An electron in a fourfold-symmetric island with 14 facets

In nm, the crystal is cut out by z ≥ 0, z ≤ 2, x + y ≤ 7, 2x + z ≤ 8 and x + 2z ≤ 6, with their images under x → −x, y → −y and x ↔ y. Bound the lowest eigenvalue λ of the continuum −∇² with hard walls, and the confinement energy 38.1λ/m meV for an effective mass of m = 0.2 electron masses.

Bounds are rounded outwards (lower ones down, upper ones up). Gaps, percentages and energies in meV come from the printed bounds.

facet | copies | corners | area | distance from (0, 0, 1) | copies×area/distance
z = 0 | 1 | (−4, −3, 0), (−3, −4, 0), (3, −4, 0), (4, −3, 0), (4, 3, 0), (3, 4, 0), (−3, 4, 0), (−4, 3, 0) | 62 | 1 | 62
z = 2 | 1 | (−2, −2, 2), (2, −2, 2), (2, 2, 2), (−2, 2, 2) | 16 | 1 | 16
x + y = 7 | 4 | (4, 3, 0), (3, 4, 0), (7/2, 7/2, 1) | √2/2 | 7√2/2 | 4/7
2x + z = 8 | 4 | (4, −3, 0), (4, 3, 0), (7/2, 7/2, 1), (10/3, 10/3, 4/3), (10/3, −10/3, 4/3), (7/2, −7/2, 1) | 79√5/18 | 7√5/5 | 790/63
x + 2z = 6 | 4 | (2, −2, 2), (10/3, −10/3, 4/3), (10/3, 10/3, 4/3), (2, 2, 2) | 32√5/9 | 4√5/5 | 160/9

The volume is 62/3 + 16/3 + 14/3 + 1106/27 + 512/27 = 2446/27, and a ball of that volume has a lower level (Faber–Krahn), so λ ≥ 1.271. A trial state that is constant on scaled copies of the surface gives λ ≤ π²Σ(area/distance)/(3×volume) ≈ π²×108.89/(3×90.593), at most 3.955.

The section at height z has the area S = 62 − 12z − z² for 0 ≤ z ≤ 1, 64 − 16z + z² for 1 ≤ z ≤ 4/3 and 144 − 96z + 16z² for 4/3 ≤ z ≤ 2. By Faber–Krahn in the plane it costs at least V = (2.4048255…)²π/S, so the lowest level of −f″ + Vf is a lower bound. With each slab's least V, integrate −f″ + Vf = 2.84f downwards from f(2) = 0:

down to z | largest S | V ≥ | −f′/f
1.9 | 19.36 | 0.938 | 9.94
1.8 | 23.04 | 0.788 | 4.86
1.7 | 27.04 | 0.671 | 3.12
1.6 | 31.36 | 0.579 | 2.20
1.5 | 36.00 | 0.504 | 1.61
1.4 | 40.96 | 0.443 | 1.18
1.3 | 44.89 | 0.404 | 0.831
1.2 | 46.24 | 0.392 | 0.539
1.1 | 47.61 | 0.381 | 0.276
1 | 49.00 | 0.370 | 0.026
0.9 | 50.39 | 0.360 | −0.223
0.8 | 51.76 | 0.351 | −0.485
0.7 | 53.11 | 0.342 | −0.775
0.6 | 54.44 | 0.333 | −1.11
0.5 | 55.75 | 0.325 | −1.54
0.4 | 57.04 | 0.318 | −2.13
0.3 | 58.31 | 0.311 | −3.03
0.2 | 59.56 | 0.305 | −4.73
0.1 | 60.79 | 0.298 | −9.55
0 | 62.00 | 0.293 | −268

With no node, λ ≥ 2.84. Among states even under x → −x and y → −y, Liu's Crouzeix–Raviart bound (12517 faces) puts the first two levels above 2.55 and 3.83. Given the second, Lehmann–Goerisch turns each Ritz upper bound into a lower one, here with polynomials on 110 tetrahedra:

degree | functions | lower | upper | gap/upper | time
2 | 129 | 2.87 | 3.04 | 5.6% | 20 ms
3 | 452 | 2.9937 | 3.0027 | 0.30% | 50 ms
4 | 1094 | 2.9996 | 3.0011 | 0.050% | 0.1 s
6 | 3775 | 3.00060 | 3.00083 | 0.0077% | 0.7 s

With 3.00060 ≤ λ ≤ 3.00083, the energy is 571.614 to 571.659 meV, of which Faber–Krahn proves 42% and the slices 95%. The lowest level that is odd under x → −x lies in [3.7632, 3.7698], by the same method, so it is 145.2 to 146.6 meV higher.